Local energies of the spin-(½, 1) XXZ comb with single-ion anisotropy

Each cell n ∈ ℤ has spins aₙ and bₙ of lengths ½ and 1 (ħ = 1), and

H = Σₙ [aˣₙaˣₙ₊₁ + aʸₙaʸₙ₊₁ + 0.5 [aᶻₙaᶻₙ₊₁ + (bᶻₙ)²] + 0.75 (aˣₙbˣₙ + aʸₙbʸₙ) + 0.375 aᶻₙbᶻₙ].

Bound the ground-state energy per cell, e, by Barta's inequality with Jastrow functions.

Bounds are rounded outwards (lower ones down, upper ones and ⟨H⟩ up). Gaps come from the printed bounds.

Turning a₁, b₂, a₃, b₄, … by π about z leaves no positive off-diagonal element. The ground state is then nonnegative, so for any ψ > 0, e is an average of the local energy Hψ/ψ per cell over configurations, and at least its minimum. For spins of length s and z component m, put ψ = φ Π √binomial(2s, s + m). A step from m to m ± 1 then contributes s ∓ m in place of a square root. A pattern lists the sites in the order a₁, b₁, a₂, … and repeats. In patterns, +, 0 and − are m = 1, 0 and −1.

For φ = 1 the local energy is 0.8125 on ↑+, −0.25 on ↑0, −0.3125 on ↑−, 0.28125 on ↑+↑0, −1.03125 on ↑0↓+, −1 on ↑0↓0 and −1.0625 on ↑−↓+, and a search of all patterns finds nothing lower than −1.0625.

For φ = Πₙ u^(2 aᶻₙbᶻₙ) v^((bᶻₙ)²) w^(2 bᶻₙaᶻₙ₊₁), lowering aᶻₙ and raising aᶻₙ₊₁ multiplies φ by u^(−2bᶻₙ + 2bᶻₙ₊₁) w^(−2bᶻₙ₋₁ + 2bᶻₙ); lowering aᶻₙ and raising bᶻₙ, by u^(−2bᶻₙ − 1) v^(2bᶻₙ + 1) w^(−2bᶻₙ₋₁ + 2aᶻₙ₊₁) (with the values before the move).

pattern | local energy | at u = 9/11, v = 4/7, w = 16/15
↑+ | 0.8125 | 0.8125
↑0 | 0.125 − 0.375u⁻¹vw | −0.1544
↑− | 0.4375 − 0.75uv⁻¹w³ | −0.8658
↑+↑0 | 0.46875 − 0.1875u⁻¹vw⁻¹ | 0.3460
↑+↓− | 0.5625 − 0.5u⁻⁴w⁴ | −0.8819
↑0↓+ | 0.03125 − 0.1875u⁻¹vw⁻³ − 0.375uv⁻¹w⁻¹ − 0.5u²w⁻² | −0.8742
↑0↓0 | −0.625 − 0.375u⁻¹vw⁻¹ | −0.8705
↑0↓+↓+ | 1/6 − 0.125u⁻¹vw⁻³ − 0.5uv⁻¹w − (1/6)(u²w⁻² + u²) | −0.8785

Each piece of the local energy depends on at most five consecutive spins, so a configuration is a path through overlapping words, and the lowest is a cycle. The table shows a few, including the lowest from a search of them all, the pattern ↑+↓−, so e ≥ −0.8819.

For φ = Πₙ u^(2 aᶻₙbᶻₙ) v^(2 aᶻₙaᶻₙ₊₁) w^((bᶻₙ)²) t^(bᶻₙbᶻₙ₊₁), lowering aᶻₙ and raising aᶻₙ₊₁ multiplies φ by u^(−2bᶻₙ + 2bᶻₙ₊₁) v^(−2aᶻₙ₋₁ + 2aᶻₙ₊₂); lowering aᶻₙ and raising bᶻₙ, by u^(−2bᶻₙ − 1) v^(−2aᶻₙ₋₁ − 2aᶻₙ₊₁) w^(2bᶻₙ + 1) t^(bᶻₙ₋₁ + bᶻₙ₊₁).

pattern | local energy | at u = 3/4, v = 5/6, w = 2/3, t = 7/6
↑+ | 0.8125 | 0.8125
↑0 | 0.125 − 0.375u⁻¹v⁻²w | −0.3550
↑− | 0.4375 − 0.75uv⁻²w⁻¹t⁻² | −0.4552
↑+↑0 | 0.46875 − 0.1875u⁻¹v⁻²wt² | 0.1421
↑0↓0 | −0.125 − 0.375u⁻¹v²w − 0.5v² | −0.7037
↑−↓+ | 0.1875 − 0.75uv²w⁻¹t² − 0.5u⁴v² | −0.7199
↑0↓0↓+ | −5/48 − 0.125(u⁻¹wt⁻¹ + u⁻¹v²wt) − 0.25uw⁻¹ − (1/6)u² | −0.6644
↑0↑0↓0↓0 | −0.375u⁻¹w − 0.25v⁻² | −0.6933
↑0↑−↓+↓0 | 0.15625 − 0.1875u⁻¹wt⁻¹ − 0.125(v⁻² + u⁴v⁻²) − 0.375uw⁻¹t | −0.7157

With words of seven spins, the search finds no cycle below the pattern ↑−↓+, so e ≥ −0.7199.

A matrix-product state of bond dimension 32 gives e ≤ −0.623. Each row below optimizes one factor for every product of z components of its type and of even degree. Distances count places in the order above. The factors printed above were simplified, so a row of the same type can do better. A gap is the distance to −0.623 as a fraction of that bound's depth below the infinite-temperature energy of 1/3.

products | factors | e ≥ | gap | some lowest patterns | ⟨H⟩ in ψ | time
one site | 1 | −1.022 | 42% | ↑0↓0, ↑−↓+ | −0.360 | 0.01 s
pairs, distance ≤ 1 | 3 | −0.873 | 26% | ↑+↓−, ↑0↓0, ↑0↓+↓+ | −0.514 | 0.01 s
pairs, distance ≤ 2 | 5 | −0.693 | 7.3% | ↑0↓0, ↑0↓0↓+, ↑0↑0↓0↓0 | −0.576 | 0.03 s
pairs, distance ≤ 3 | 7 | −0.685 | 6.5% | ↓+, ↑0↓0, ↑−↓+ | −0.579 | 0.03 s
pairs, distance ≤ 4 | 9 | −0.682 | 6.2% | ↑0↓0, ↑−↓+, ↑+↑+↓−↓− | −0.587 | 0.3 s
degree ≤ 4, distance ≤ 2 | 9 | −0.690 | 7.0% | ↑0↓0, ↑0↓0↓+, ↑+↑+↓−↓− | −0.580 | 0.04 s
degree ≤ 4, distance ≤ 3 | 19 | −0.671 | 5.0% | ↓+, ↑0↓0, ↑−↓+ | −0.584 | 0.2 s

So local energies and that state give −0.671 ≤ e ≤ −0.623. The lower bound comes from the optimized factors of the row “degree ≤ 4, distance ≤ 3”, by a separate certificate that is not printed. For comparison, locally translation-invariant density matrices on seven spins give e ≥ −0.645 (1 s), a gap of 0.022, which is 2.2 times narrower than the 0.048 of local energies. Altogether, with those density matrices, −0.645 ≤ e ≤ −0.623.